Two-electron density-matrix bounds for triplet SbH₂⁺, (6e, 6o)

The model geometry, chosen for the triplet, is C2v, with these bond lengths in Å: each Sb–H 1.70. Angle: H1–Sb–H2 120°. H is the Coulomb Hamiltonian of 6 electrons in the 6 natural orbitals of a ³B₁ CASSCF/def2-SVP (core potential on Sb) solution, with 9 inner orbitals (4 a₁, 1 a₂, 2 b₁, 2 b₂) kept full. This finite model is defined by its integrals in double precision, and its lower bounds say nothing about the continuum.

Orbitals (C2v labels; main atomic weights):
1 (a₁): σ(Sb–H); Sb 5s 64%, H 1s 31%
2 (b₂): σ(Sb–H); H 1s 53%, Sb 5p 44%
3 (a₁): on Sb; Sb 5p 62%, Sb 5s 21%
4 (b₁): Sb 5pπ
5 (a₁): σ*(Sb–H); H 1s 50%, Sb 5p 32%
6 (b₂): σ*(Sb–H); Sb 5p 51%, H 1s 45%

The determinant Φ with occupations |221100⟩ and unpaired spins up lies at −240.0658 hartree. E is H's lowest triplet eigenvalue, in millihartree (mEh) from there, and −E will be called the correlation energy. How closely does each positivity condition bound E, and what does it forbid?

Energy bounds are rounded outwards (lower ones down, upper ones up). The gaps and percentages that follow come from the printed numbers, and are rounded down where marked ≥.

⟨H⟩ is linear in the one- and two-electron density matrices (the moments), so its minimum under conditions that every state obeys is a lower bound, here certified in interval arithmetic. The minimizing moments are called the optimum. With annihilators a, occupations n = a†a and their total N, ⟨B†B⟩ ≥ 0 for any linear combination B of monomials aa (D), a†a† (Q) or a†a (G). For aaa (T1) or a†aa (T2), the three-electron terms cancel in ⟨B†B + BB†⟩ ≥ 0. With S_z = S = 1, the sum rules are ⟨X(N↑ − 4)⟩ = ⟨X(N↓ − 2)⟩ = ⟨XS₊⟩ = 0 for X = 1 or a†a. They fix 6 ↑↑, 8 ↑↓ and 1 ↓↓ electron pairs, and 1, 8 and 6 hole pairs. The 314 distinct moments fill blocks of these sizes.
operators | A₁ | A₂ | B₁ | B₂
D, Q, ΔS_z = 0 | 14 | 4 | 6 | 12
D, Q, ΔS_z = ±1 | 4 | 2 | 3 | 6
G, ΔS_z = 0 | 28 | 8 | 12 | 24
G, ΔS_z = ±1 | 14 | 4 | 6 | 12
T1, ΔS_z = ±1/2 | 27 | 18 | 17 | 28
T1, ΔS_z = ±3/2 | 4 | 6 | 4 | 6
T2, ΔS_z = ±1/2 | 99 | 54 | 57 | 96
T2, ΔS_z = ±3/2 | 27 | 18 | 17 | 28

H couples Φ by V = 84 mEh to a function with occupations |201120⟩ that lies Δ = 1010 above it, so those two alone reach about Δ/2 − √(V² + Δ²/4) = −6.9. Full CI (51 ³B₁ functions) gives a state Ψ with the leading weights |221100⟩ 0.959, |201120⟩ 0.0069, |111111⟩ 0.0060, |202110⟩ 0.0058, |210111⟩ 0.0047, |121110⟩ 0.0038 and occupations 1.979, 1.951, 1.004, 1.000, 0.041, 0.025. Ψ proves E ≤ −39.1866 and is numerically exact, so a lower bound's gap to that is its own slack. Among cheaper upper bounds, CISD (32 functions) gives −38.33 and CISDT (48 functions) gives −38.88, with excitations counted by orbital occupations.

In the ladder, Pauli caps each spin orbital at one electron. An eigenvalue is the least value of a condition's mean square over B with coefficients of norm 1, and the last column has those below −10⁻⁵ of the next two conditions, at each optimum.
conditions | E ≥ | gap | gap over −E | seconds | eigenvalues
D | −1788 | 1748.8134 | 4463% | 0.07 | Q −2.0, G −6.4
D+Pauli | −903 | 863.8134 | 2204% | 0.06 | Q −0.96, G −3.1
DQ | −60.8 | 21.6134 | 55% | 0.09 | G −0.053, T1 −0.053
DG | −43.28 | 4.0934 | 10% | 0.1 | Q −0.0081, T1 −0.011
DQG | −41.80 | 2.6134 | 6.7% | 0.2 | T1 −0.0060, T2 −0.0096
DQG+T1 | −39.411 | 0.2244 | 0.57% | 0.3 | T2 −0.00036
DQG+T2 | −39.1946 | 0.0080 | 0.020% | 1.5 | –
DQG+T1+T2 | −39.1931 | 0.0065 | 0.017% | 1.6 | –

D alone lets orbital 2 [σ(Sb–H)] hold 2.98 electrons, and Pauli closes 51% of the D gap.

The D+Pauli optimum violates Q, for example on orbitals 1, 2 [σ(Sb–H)]. Take B₁ = a†₂↑a†₂↓ and B₂ = a†₁↑a†₁↓.
rounded mean of | Ψ | D+Pauli
B₁†B₁ = (1−n₂↑)(1−n₂↓) = 1 − n₂↑ − n₂↓ + n₂↑n₂↓ | 0.017 | 0.494
B₂†B₂ = (1−n₁↑)(1−n₁↓) = 1 − n₁↑ − n₁↓ + n₁↑n₁↓ | 0.003 | 0.463
B₁†B₂ = a₂↓a₂↑a†₁↑a†₁↓ = a†₁↑a†₁↓a₂↓a₂↑ | 0.006 | −1.300
In the last column the cross term's size exceeds the Cauchy–Schwarz limit √(0.494×0.463) = 0.478. For B = B₁ + B₂, ⟨B†B⟩ = 0.494 + 0.463 − 2×1.300 = −1.643, against 0.032 in Ψ. In all, Q closes 97% of the D+Pauli gap. Imposing this 2×2 block alone gives E ≥ −806, or 12% of the gain from Q. All of Q on these 2 orbitals gives E ≥ −649, or 30% of that gain.

The DQ optimum violates G, for example on orbitals 1 [σ(Sb–H)] and 3 [on Sb]. Take B₁ = a†₁↑a₁↓ and B₂ = a†₃↑a₁↓.
rounded mean of | Ψ | DQ
B₁†B₁ = (1−n₁↑)n₁↓ = n₁↓ − n₁↑n₁↓ | 0.004 | −0.002
B₂†B₂ = n₁↓(1−n₃↑) = n₁↓ − n₁↓n₃↑ | 0.006 | −0.003
B₁†B₂ = −n₁↓a†₃↑a₁↑ | −0.005 | −0.010
The last column's −0.003 for B₂ is already impossible, and the cross term makes it worse. For B = B₁ + B₂, ⟨B†B⟩ = −0.002 − 0.003 − 2×0.010 = −0.025, against 0.000 in Ψ. In all, G closes 88% of the DQ gap. Imposing this 2×2 block alone gives E ≥ −59.08, or 9.1% of the gain from G. All of G on these 2 orbitals gives E ≥ −59.07, or 9.1% of that gain.

The DG optimum violates Q, for example on orbitals 1, 2 [σ(Sb–H)] and 5, 6 [σ*(Sb–H)]. Take B₁ = a†₂↑a†₆↑ and B₂ = a†₁↑a†₅↑.
rounded mean of | Ψ | DG
B₁†B₁ = (1−n₂↑)(1−n₆↑) = 1 − n₂↑ − n₆↑ + n₂↑n₆↑ | 0.0141 | 0.0083
B₂†B₂ = (1−n₁↑)(1−n₅↑) = 1 − n₁↑ − n₅↑ + n₁↑n₅↑ | 0.0031 | 0.0010
B₁†B₂ = a₆↑a₂↑a†₁↑a†₅↑ = a†₁↑a†₅↑a₆↑a₂↑ | −0.0065 | −0.0060
In the last column the cross term's size exceeds the Cauchy–Schwarz limit √(0.0083×0.0010) = 0.0029. For B = B₁ + 2B₂, ⟨B†B⟩ = 0.0083 + 4×0.0010 − 4×0.0060 = −0.0117, against 0.0005 in Ψ. In all, Q closes 36% of the DG gap. Imposing this 2×2 block alone gives E ≥ −43.18, or 6.8% of the gain from Q. All of Q on these 4 orbitals gives E ≥ −42.73, or 37% of that gain.

The DQG optimum violates T1, for example on orbitals 2 [σ(Sb–H)], 3 [on Sb] and 5, 6 [σ*(Sb–H)]. Take B₁ = a₆↓a₅↓a₂↑ and B₂ = a₆↓a₃↓a₂↑ (braces are anticommutators).
rounded mean of | Ψ | DQG
{B₁†, B₁} = n₂↑n₅↓n₆↓ + (1−n₂↑)(1−n₅↓)(1−n₆↓) = 1 − n₂↑ − n₅↓ − n₆↓ + n₂↑n₅↓ + n₂↑n₆↓ + n₅↓n₆↓ | 0.0085 | 0.0089
{B₂†, B₂} = n₂↑n₃↓n₆↓ + (1−n₂↑)(1−n₃↓)(1−n₆↓) | 0.0089 | 0.0042
{B₁†, B₂} = [n₂↑n₆↓ − (1−n₂↑)(1−n₆↓)]a†₅↓a₃↓ = −(1 − n₂↑ − n₆↓)a†₅↓a₃↓ | −0.0083 | −0.0083
In the last column the cross term's size exceeds the Cauchy–Schwarz limit √(0.0089×0.0042) = 0.0061. For B = B₁ + B₂, ⟨B†B + BB†⟩ = 0.0089 + 0.0042 − 2×0.0083 = −0.0035, against 0.0008 in Ψ. In all, T1 closes 91% of the DQG gap. Imposing this 2×2 block alone gives E ≥ −41.71, or 3.8% of the gain from T1. All of T1 on these 4 orbitals gives E ≥ −41.31, or 21% of that gain.

The DQG optimum violates T2, for example on orbitals 2 [σ(Sb–H)], 3 [on Sb] and 5, 6 [σ*(Sb–H)]. Take B₁ = a†₂↓a₆↑a₅↑, B₂ = a†₃↓a₆↑a₂↑ and B₃ = a†₅↓a₆↑a₂↑.
rounded mean of | Ψ | DQG
{B₁†, B₁} = (1−n₂↓)n₅↑n₆↑ + n₂↓(1−n₅↑)(1−n₆↑) = n₂↓ − n₂↓n₅↑ − n₂↓n₆↑ + n₅↑n₆↑ | 0.9596 | 0.9663
{B₂†, B₂} = n₂↑(1−n₃↓)n₆↑ + (1−n₂↑)n₃↓(1−n₆↑) | 0.0117 | 0.0106
{B₃†, B₃} = n₂↑(1−n₅↓)n₆↑ + (1−n₂↑)n₅↓(1−n₆↑) | 0.0104 | 0.0061
{B₁†, B₂} = [n₆↑ + (1−n₆↑)]a†₃↓a†₅↑a₂↓a₂↑ = a†₃↓a†₅↑a₂↓a₂↑ | 0.0750 | 0.0823
{B₁†, B₃} = −[n₆↑ + (1−n₆↑)]a†₅↑a†₅↓a₂↓a₂↑ = −a†₅↑a†₅↓a₂↓a₂↑ | 0.0815 | 0.0791
{B₂†, B₃} = −[n₂↑n₆↑ − (1−n₂↑)(1−n₆↑)]a†₅↓a₃↓ = (1 − n₂↑ − n₆↑)a†₅↓a₃↓ | 0.0037 | 0.0040
For B = B₁ − 4B₂ − 7B₃, the last column gives ⟨B†B + BB†⟩ = 0.9663 + 16×0.0106 + 49×0.0061 − 8×0.0823 − 14×0.0791 + 56×0.0040 = −0.1070, against 0.1226 in Ψ. In all, T2 closes 99.7% of the DQG gap. Imposing this 3×3 block alone gives E ≥ −41.76, or 1.5% of the gain from T2. All of T2 on these 4 orbitals gives E ≥ −41.31, or 19% of that gain.

The DQG+T1 optimum violates T2, for example on orbitals 4 [Sb 5pπ] and 5 [σ*(Sb–H)]. For B = a†₅↓a₄↓a₄↑, {B†, B} = n₄↑n₄↓(1−n₅↓) + (1−n₄↑)(1−n₄↓)n₅↓ = n₅↓ + n₄↑n₄↓ − n₄↑n₅↓ − n₄↓n₅↓ has the rounded mean 0.000000 in Ψ, but −0.000014 in that optimum. In all, T2 closes 97% of the DQG+T1 gap. Imposing this inequality alone gains next to nothing. All of T2 on these 2 orbitals gains next to nothing.

The optima's moments, here and above, are uncertified. In this selection, n with no arrow counts both spins, and S is an orbital's spin.
rounded mean of | Ψ | DQG+T1+T2 | DQG+T1 | DQG | DQ
n₁ | 1.979 | 1.979 | 1.979 | 1.976 | 1.959
n₂ | 1.951 | 1.951 | 1.950 | 1.948 | 1.942
n₃ | 1.004 | 1.004 | 1.004 | 1.004 | 1.012
n₄ | 1.000 | 1.000 | 1.000 | 1.000 | 0.994
n₅ | 0.041 | 0.041 | 0.042 | 0.044 | 0.048
n₆ | 0.025 | 0.025 | 0.026 | 0.028 | 0.045
a†₅↑a†₅↓a₂↓a₂↑ | −0.081 | −0.081 | −0.082 | −0.079 | −0.090
a†₆↑a†₆↓a₂↓a₂↑ | −0.059 | −0.059 | −0.059 | −0.066 | −0.114
a†₅↑a†₅↓a₁↓a₁↑ | −0.044 | −0.044 | −0.045 | −0.059 | −0.077
S₃·S₄ | 0.240 | 0.240 | 0.240 | 0.240 | 0.238
S₅·S₆ | −0.008 | −0.008 | −0.008 | −0.005 | −0.008

So −39.1931 ≤ E ≤ −39.1866. CISD provably holds at least 38.33/41.80 ≥ 91.6% of the correlation energy by DQG, and 38.33/39.1931 ≥ 97.7% by DQG+T1+T2.